A particle in a wavy disc with the harmonics 1, 3 and 4

A hard wall follows (1.5ρ cos t, ρ sin t), with ρ = 1 + 0.15 cos t + 0.05 cos 3t + 0.05 cos 4t. Bound the lowest eigenvalue λ of the continuum −∇² inside.

Bounds, including those on the sums u and v, are rounded outwards (lower ones down, upper ones up). Percentages come from the printed bounds.

The area is 1.520625π, so Faber–Krahn gives λ ≥ 3.803. In polar coordinates, these two sums solve −∇²ψ = k²ψ exactly, for k = 2.01 and 2.07:

u = J₀(2.01r) + 0.24 J₁(2.01r) cos θ + 0.48 J₂(2.01r) cos 2θ + 0.34 J₃(2.01r) cos 3θ + 0.77 J₄(2.01r) cos 4θ
v = J₀(2.07r) + 0.23 J₁(2.07r) cos θ + 0.39 J₂(2.07r) cos 2θ + 0.29 J₃(2.07r) cos 3θ + 0.49 J₄(2.07r) cos 4θ

Along the part of the wall that symmetry doesn't repeat, with each term rounded to four decimals and left out if that gives zero:

t | r, θ | u on the wall | v on the wall
0° | 1.875, 0.0° | −0.4020 + 0.0061 + 0.1994 + 0.1413 + 0.1894 = 0.1342 | −0.4023 − 0.0046 + 0.1529 + 0.1229 + 0.1290 = −0.0021
15° | 1.774, 10.1° | −0.3882 + 0.0260 + 0.2026 + 0.1158 + 0.1256 = 0.0818 | −0.3976 + 0.0148 + 0.1585 + 0.1017 + 0.0860 = −0.0366
30° | 1.538, 21.1° | −0.2894 + 0.0682 + 0.1732 + 0.0499 + 0.0112 = 0.0131 | −0.3158 + 0.0575 + 0.1401 + 0.0446 + 0.0078 = −0.0658
45° | 1.301, 33.7° | −0.1040 + 0.0932 + 0.0851 − 0.0155 − 0.0464 = 0.0124 | −0.1395 + 0.0849 + 0.0703 − 0.0141 − 0.0325 = −0.0309
60° | 1.146, 49.1° | 0.0541 + 0.0847 − 0.0284 − 0.0516 − 0.0412 = 0.0176 | 0.0174 + 0.0792 − 0.0238 − 0.0471 − 0.0290 = −0.0033
75° | 1.071, 68.1° | 0.1372 + 0.0503 − 0.1335 − 0.0477 + 0.0014 = 0.0077 | 0.1013 + 0.0475 − 0.1121 − 0.0436 + 0.0010 = −0.0059
90° | 1.050, 90.0° | 0.1606 − 0.1809 + 0.0317 = 0.0114 | 0.1251 − 0.1520 + 0.0224 = −0.0045
105° | 1.063, 111.9° | 0.1454 − 0.0505 − 0.1325 + 0.0470 + 0.0014 = 0.0108 | 0.1096 − 0.0477 − 0.1113 + 0.0430 + 0.0010 = −0.0054
120° | 1.088, 130.9° | 0.1173 − 0.0876 − 0.0269 + 0.0458 − 0.0345 = 0.0141 | 0.0812 − 0.0825 − 0.0226 + 0.0419 − 0.0243 = −0.0063
135° | 1.121, 146.3° | 0.0811 − 0.1094 + 0.0748 + 0.0112 − 0.0281 = 0.0296 | 0.0447 − 0.1026 + 0.0626 + 0.0102 − 0.0198 = −0.0049
150° | 1.176, 158.9° | 0.0212 − 0.1182 + 0.1514 − 0.0294 + 0.0048 = 0.0298 | −0.0156 − 0.1100 + 0.1263 − 0.0268 + 0.0033 = −0.0228
165° | 1.243, 169.9° | −0.0479 − 0.1175 + 0.2008 − 0.0635 + 0.0431 = 0.0150 | −0.0843 − 0.1082 + 0.1668 − 0.0576 + 0.0303 = −0.0530
180° | 1.275, 180.0° | −0.0791 − 0.1154 + 0.2181 − 0.0776 + 0.0617 = 0.0077 | −0.1151 − 0.1057 + 0.1807 − 0.0704 + 0.0432 = −0.0673

A fine grid with a bound on the second derivative proves u ≥ 0.0062 and v ≤ −0.0019 on the whole wall. As v(0) = 1, a nodal domain of v lies inside, so λ ≤ 2.07² = 4.2849. If u were negative somewhere inside, that nodal domain would have the level 2.01², and so by Faber–Krahn an area of at least 1.431π. For r ≤ 0.35, |Jₘ(x)| ≤ (x/2)ᵐ/m! gives u ≥ J₀(0.7035) − 0.118 > 0. The remaining area 1.398125π is too small. So u is positive, and by Barta λ ≥ 2.01² = 4.0401. Linear programs for the coefficients, which must leave a margin for the gaps in the grid, give:

highest order | lower | upper | gap/upper | time
0 | 1.64 | 5.25 | 69% | 0.2 s
1 | 2.25 | 5.25 | 57% | 0.3 s
2 | 3.40 | 4.61 | 26% | 0.4 s
4 | 4.08 | 4.27 | 4.4% | 0.8 s
7 | 4.143 | 4.183 | 0.96% | 1.1 s
11 | 4.155 | 4.171 | 0.38% | 1.6 s
17 | 4.1610 | 4.1649 | 0.094% | 2.1 s

The best lower bound, 4.1610, beats Faber–Krahn by 9.4%.